21 free fermions in a polyomino of 16 squares

· A · · · ·
B C D · · ·
E F G H I J
· K L M N ·
O P · · · ·

A to P are unit squares. Spinless fermions fill the lowest 21 levels λₙ of the continuum −∇² in their union, which has hard walls. Bound each level and the total energy. How evenly do they spread?

Bounds are rounded outwards (lower ones down, upper ones up). Gaps and percentages come from the printed bounds.

With area 16, the Li–Yau bound on the sum is 2π×21²/16 ≥ 173.1. Cutting the region into rectangles, and freeing each side that isn't entirely wall, lowers every level. A rectangle's levels are π² times the sum of (half-waves/length)² along x and y:

piece | size | hard on | levels/π²
A | 1×1 | left, right, top | 1 + (1/2)² = 5/4; too high: 1 + (3/2)² = 13/4
BE | 1×2 | left, bottom, top | (1/2)² + (1/2)² = 1/2; (1/2)² + 1 = 5/4; too high: (1/2)² + (3/2)² = 5/2
CFKP | 1×4 | bottom | 0 + (1/8)² = 1/64; 0 + (3/8)² = 9/64; 0 + (5/8)² = 25/64; 0 + (7/8)² = 49/64; 1 + (1/8)² = 65/64; 1 + (3/8)² = 73/64; 0 + (9/8)² = 81/64; too high: 1 + (5/8)² = 89/64
DGL | 1×3 | bottom, top | 0 + (1/3)² = 1/9; 0 + (2/3)² = 4/9; 0 + 1 = 1; 1 + (1/3)² = 10/9; too high: 1 + (2/3)² = 13/9
HIMN | 2×2 | bottom, top | 0 + (1/2)² = 1/4; (1/2)² + (1/2)² = 1/2; 0 + 1 = 1; (1/2)² + 1 = 5/4; 1 + (1/2)² = 5/4; too high: 1 + 1 = 2
J | 1×1 | right, bottom, top | (1/2)² + 1 = 5/4; too high: (3/2)² + 1 = 13/4
O | 1×1 | left, bottom, top | (1/2)² + 1 = 5/4; too high: (3/2)² + 1 = 13/4

Hard partitions raise every level:

piece | size | levels/π²
A, J | 1×1 | 1 + 1 = 2; too high: 1 + 2² = 5
BE | 1×2 | 1 + (1/2)² = 5/4; 1 + 1 = 2; too high: 1 + (3/2)² = 13/4
CD, OP | 2×1 | (1/2)² + 1 = 5/4; 1 + 1 = 2; too high: (3/2)² + 1 = 13/4
FGHIKLMN | 4×2 | (1/4)² + (1/2)² = 5/16; (1/2)² + (1/2)² = 1/2; (3/4)² + (1/2)² = 13/16; (1/4)² + 1 = 17/16; (1/2)² + 1 = 5/4; 1 + (1/2)² = 5/4; (3/4)² + 1 = 25/16; (5/4)² + (1/2)² = 29/16; 1 + 1 = 2; (1/4)² + (3/2)² = 37/16; (1/2)² + (3/2)² = 5/2; (3/2)² + (1/2)² = 5/2; (5/4)² + 1 = 41/16; too high: (3/4)² + (3/2)² = 45/16

Crouzeix–Raviart levels μₙ on triangles of diameter at most h give 1/λₙ ≤ 1/μₙ + (0.1893h)² (Liu). This proves λ₂₅ ≥ 25.9, which lets the Lehmann–Goerisch method turn 24 piecewise polynomial Ritz functions into lower bounds. Level by level, there are four lower bounds and two upper ones:

n | ≥ cut | ≥ enclosing 6×5 box | ≥ Liu | ≥ Lehmann | ≤ Ritz | ≤ partitioned
1 | 0.15 | 0.66 | 2.11 | 2.1380 | 2.1381 | 3.09
2 | 1.09 | 1.49 | 3.52 | 3.5460 | 3.5461 | 4.94
3 | 1.38 | 1.85 | 4.95 | 5.0019 | 5.0020 | 8.02
4 | 2.46 | 2.67 | 6.47 | 6.5658 | 6.5659 | 10.49
5 | 3.85 | 2.86 | 7.40 | 7.4811 | 7.4812 | 12.34
6 | 4.38 | 3.82 | 8.64 | 8.7977 | 8.7978 | 12.34
7 | 4.93 | 4.04 | 9.89 | 10.0512 | 10.0514 | 12.34
8 | 4.93 | 4.64 | 10.22 | 10.3523 | 10.3524 | 12.34
9 | 7.55 | 4.78 | 11.44 | 11.5691 | 11.5692 | 12.34
10 | 9.86 | 5.96 | 12.23 | 12.3970 | 12.3972 | 15.43
11 | 9.86 | 6.02 | 12.72 | 12.9045 | 12.9046 | 17.89
12 | 10.02 | 6.59 | 14.06 | 14.3109 | 14.3111 | 19.74
13 | 10.96 | 7.24 | 14.60 | 14.8219 | 14.8220 | 19.74
14 | 11.25 | 7.41 | 15.45 | 15.6931 | 15.6933 | 19.74
15 | 12.33 | 7.93 | 16.77 | 17.0621 | 17.0623 | 19.74
16 | 12.33 | 8.43 | 17.70 | 18.0207 | 18.0210 | 19.74
17 | 12.33 | 8.78 | 18.86 | 19.2204 | 19.2208 | 19.74
18 | 12.33 | 10.14 | 19.35 | 19.7391 | 19.7393 | 22.83
19 | 12.33 | 10.26 | 19.72 | 20.0804 | 20.0812 | 24.68
20 | 12.33 | 10.40 | 21.78 | 22.2453 | 22.2477 | 24.68
21 | 12.49 | 10.70 | 22.61 | 23.1035 | 23.1075 | 25.30

Below, bracketing sums the cut and partitioned columns, and the finer Liu row and the last row sum theirs. The other rows are separate runs. Rows with a polynomial degree use Lehmann–Goerisch and Ritz, on meshes that are plain or graded towards the re-entrant corners. Liu's totals are compared with the last upper bound.

method | size | total ≥ | total ≤ | gap/upper | time
bracketing | 7 and 6 pieces | 169 | 338 | 50% | –
Liu, h = 0.50 | 360 edges | 220.6 | – | 20% | 80 ms
Liu, h = 0.13 | 6048 edges | 270.4 | – | 1.7% | 1.2 s
degree 2 | 105 functions | no bound, as Ritz value 24 is 30.18 | 302.3 | – | 9 ms
degree 3 | 253 functions | 254 | 277 | 8.3% | 40 ms
degree 3, graded | 967 functions | 268.8 | 275.8 | 2.5% | 0.1 s
degree 5, graded | 4801 functions | 275.102 | 275.113 | 0.0040% | 0.6 s

A uniform gas would have 1.31 particles per unit area. The trial determinant has these densities, uncertified:

   · 0.97    ·    ·    ·    ·
1.07 1.72 1.15    ·    ·    ·
1.12 1.81 1.84 1.50 1.38 0.99
   · 1.40 1.55 1.43 1.07    ·
0.94 1.06    ·    ·    ·    ·